An organic radical with 7 nuclei, in a field

An electron spin 1/2 has H = 20 Sᶻ + Σ A S·I (model values, MHz) with 1 × ¹⁴N (I = 1, A = 6), 4 × ¹H (I = 1/2, A = 2) and 2 × ¹H (I = 1/2, A = −5). Bound the lowest energy E at M = Sᶻ + Σ Iᶻ = −1/2 and 5/2.

Bounds are rounded outwards (lower ones down, upper ones up), and the pieces' minima and the coefficients in Hψ/ψ are rounded down. Gains and percentages come from the printed bounds.

A star of bonds has no sign problem, so by Perron–Frobenius each group's total spin K is maximal in the lowest state, K = (1, 2, 1). Give each a piece A S·K + βSᶻ − μm, with m = Sᶻ + Kᶻ. These sum to H − μM if Σβ = 20 + 2μ, and then E ≥ μM + the sum of their minima. Their lower Breit–Rabi levels are −A/4 − μm − ½√(A²(K+½)² + 2Aβm + β²), or AK/2 ± β/2 − μm in the stretched states m = ±(K+½). With μ = 0, β = (15, 5, 0) gives E ≥ −11.450 − 4.973 − 2.500 = −18.923 at every M.

Barta's bound is E ≥ min Hψ/ψ for any ψ > 0, with the off-diagonal elements made negative. View a group as 2K qubits with n up, and take ψ = Π zⁿ. To the diagonal energy, flip-flops add −Σ|A|z(2K − n)/2 with the electron up, and −Σ|A|n/(2z) with it down.

M = −1/2. The basis state Sᶻ = −1/2, Kᶻ = (1, 0, −1) gives E ≤ −(20 + 6×1 + 5×1)/2 = −15.5. With μ = −1 the minima are:
  A = 6, β = 11.3, at m = 1/2: −1.5 + 0.5 − ½√(9² + 67.8 + 11.3²) ≥ −9.314
  A = 2, β = 9.1, at m = −1/2: −0.5 − 0.5 − ½√(5² − 18.2 + 9.1²) ≥ −5.734
  A = −5, β = −2.4, at m = −3/2 (stretched): −2.5 + 1.2 − 1.5 ≥ −2.800
So E ≥ −9.314 − 5.734 − 2.800 + 0.5 = −17.348. With z = (2.6, 2.1, 1), Hψ/ψ is at least:
  electron up, Σn = 3: −21.5 + 10.8n₁ + 3.1n₂, least at (0, 1, 2): −18.4
  electron down, Σn = 4: −7.5 − 4.154n₁ − 1.477n₂, least at (2, 2, 0): −18.762
So E ≥ −18.762 by Barta. Diagonalizing 17 states certifies [−16.4802, −16.4801], with ⟨Kᶻ⟩ ≈ (0.92, 0.02, −0.97).

M = 5/2. The basis state Sᶻ = −1/2, Kᶻ = (1, 2, 0) gives E ≤ −(20 + 6×1 + 2×2)/2 = −15. With μ = 2 the minima are:
  A = 6, β = 11, at m = 1/2: −1.5 − 1 − ½√(9² + 66 + 11²) ≥ −10.686
  A = 2, β = 3, at m = 3/2: −0.5 − 3 − ½√(5² + 18 + 3²) ≥ −7.106
  A = −5, β = 10, at m = −1/2: 1.25 + 1 − ½√(7.5² + 50 + 10²) ≥ −4.931
So E ≥ −10.686 − 7.106 − 4.931 + 5 = −17.723. With z = (3.95, 13.8, 6.93), Hψ/ψ is at least:
  electron up, Σn = 6: −106.05 + 14.85n₁ + 14.8n₂ + 14.825n₃, least at (0, 4, 2): −17.2
  electron down, Σn = 7: −7.5 − 3.76n₁ − 1.073n₂ + 2.139n₃, least at (2, 4, 1): −17.173
So E ≥ −17.2 by Barta. Diagonalizing 9 states certifies [−16.21585, −16.21584], with ⟨Kᶻ⟩ ≈ (0.96, 1.99, 0.01).

Each bound's distance from the upper end of E's enclosure, relative to that end's gain below the basis state. The last two bounds optimize a log ψ that is quadratic in the n's:
M | gain | pieces | Barta | quadratic, lower | quadratic, upper
−1/2 | 0.9801 | 89% | 233% | −16.663 (19%) | −16.4775 (0.27%)
5/2 | 1.21584 | 124% | 81% | −16.21585 (<0.01%) | −16.21584 (<0.01%)